Zero-point energy of ⁹Be¹⁴N⁻ from local energies

The ³Π state of ⁹Be¹⁴N⁻, not rotating and with electron spin ignored, is modelled in cm⁻¹ on the whole line by

H = −16.26 d²/dx² + V, V = 20220y² + 3800y³ + 1200y⁴, y = 1 − e⁻ˣ < 1.

Here x = 2.3(r − 1.5) for a bond length r in Å, and the reduced mass 5.4832 u gives the kinetic coefficient K = 16.26. V was fitted to B3LYP/def2-TZVPPD energies from 1.26 to 1.97 Å (rms error 4 cm⁻¹ about its unrounded minimum) and made to keep a single well outside that range; the rounded numbers define H.

Enclose the lowest eigenvalue E₀, and test the spectroscopic formulas for ⁹Be¹⁴N⁻ against it. All claims are about this model, not about experiment.

Bounds, including any figure marked "at least", are rounded outwards (lower ones down, upper ones up). Slacks and percentages come from the printed numbers.

Expanding, V = 20220(x² − 0.8121x³ + 0.3608x⁴ + …). Perturbation theory then gives levels Y₀₀ + ωₑ(v + ½) − ωₑxₑ(v + ½)², with ωₑ = 2√(16.26·20220) = 1146.78193, ωₑxₑ = 11.30562 and Dunham's constant Y₀₀ = −0.14573.

A Morse curve D(y − η)² has levels (2v + 1)√(KD)(1 − η) − K(v + ½)². With D = 17292 and η = −0.0037, V minus that curve is about −0.2367 − 128y + 2928y² + 3800y³ + 1200y⁴, which is at least −1.6 (lowest at y = 0.021). So

E₀ ≥ √(16.26·17292)·1.0037 − 16.26/4 − 1.6 ≥ 526.5.

For A = d/dx + W(y), H = K A†A + U with U = V − KW² + K(1 − y)dW/dy, so E₀ ≥ min U. A linear W repeats the Morse comparison. A term wy² in W would cancel the 3800y³ at w ≈ 3.32, and keeps U bounded below for |w| < √(1200/16.26) = 8.59. Take

W = −0.4061 + 35.23y + 3.3y²,
U ≈ 570.158 − 0.2633y − 24.88y² + 19.26y³ + 1023y⁴.

U has minima 570.009 at y = −0.115 and 570.003 at y = 0.106, so E₀ ≥ 570.00. That removes 99% of the Morse bound's slack. It is still 0.42 under the best upper bound below, 570.422206. In an uncertified grid solution the discarded K⟨A†A⟩ accounts for 0.0010 cm⁻¹, and the rest is the mean of U above the bound.

From above, take φ = exp(−34.94x − 35.3e⁻ˣ). Integrating by parts, 70.6⟨yⁿ⁺¹⟩ = (0.72 − n)⟨yⁿ⟩ + n⟨yⁿ⁻¹⟩, so ⟨y⟩ = 0.01020, ⟨y²⟩ = 0.01412386, ⟨y³⟩ = 3.283×10⁻⁵ and ⟨y⁴⟩ = 0.0005991. The kinetic energy is 16.26·34.94/2, and

E₀ ≤ ⟨H⟩ ≈ 284.0622 + 285.5844 + 0.1248 + 0.7189, at most 570.491.

The local energy Hφ/φ ≈ 571.87 − 160.7y − 41.42y² + 3800y³ + 1200y⁴ has variance σ² = 238.68. Also V ≥ 17450(y + 0.011)² − 15, which puts E₁ above 1564. Temple's inequality, E₀ ≥ ⟨H⟩ − σ²/(E₁ − ⟨H⟩), then lowers ⟨H⟩ by 238.68/(1564 − 570.491) ≈ 0.2402, to E₀ ≥ 570.250.

Now multiply φ by a polynomial F(y). Any positive ψ gives Barta's bound E₀ ≥ min Hψ/ψ, which is the factorization with W = −ψ′/ψ; a linear program chooses F for it. Temple's bound uses the F of lowest energy (Ritz's). Each slack is the distance below 570.422206, relative to the anharmonic shift |E₀ − ωₑ/2| = 2.97.

degree ≤ | Barta | slack | Temple | slack | Ritz (upper) | time
0 | −12006.8 | 423000% | 570.250 | 5.8% | 570.491 | 300 ms
2 | −1728.5 | 77400% | 570.26 | 5.5% | 570.487 | 400 ms
4 | 567.4 | 102% | 570.4210 | 0.041% | 570.42244 | 400 ms
6 | 570.20 | 7.5% | 570.422201 | 0.00017% | 570.422207 | 600 ms
8 | 570.4132 | 0.30% | 570.422205 | 3.4×10⁻⁵% | 570.422206 | 2.1 s

Barta's certificate for degree ≤ 6 is F = 1 + 0.047y + 0.0568y² − 1.068y³ − 1.06y⁴ − 0.448y⁵ + 1.48y⁶. Its local energy dips to 8612 at y = −1.872, 570.209 at y = −0.265, 570.202 at y = −0.041 and 570.202 at y = 0.158, while φ has an rms width of 0.12 in y. Sturm's theorem shows that neither F nor (H − 570.2)(Fφ)/φ has a root with y ≤ 1.

Barta's bound passes Temple's for φ alone at degree 8. For ⁹Be¹⁴N⁻ the best enclosure is 570.422205 ≤ E₀ ≤ 570.422206 cm⁻¹. Hence ωₑ/2 = 573.39 is too high by at least 2.9, ωₑ/2 − ωₑxₑ/4 = 570.565 is too high by at least 0.14 and ωₑ/2 − ωₑxₑ/4 + Y₀₀ = 570.41883 is too low by at least 0.0033.

Gaps and ratios use the printed bounds unless stated. Intermediate decimals and uncertified values are each rounded from full precision. The final lower bound is the table's at degree 8, and the worked certificates are lower rungs.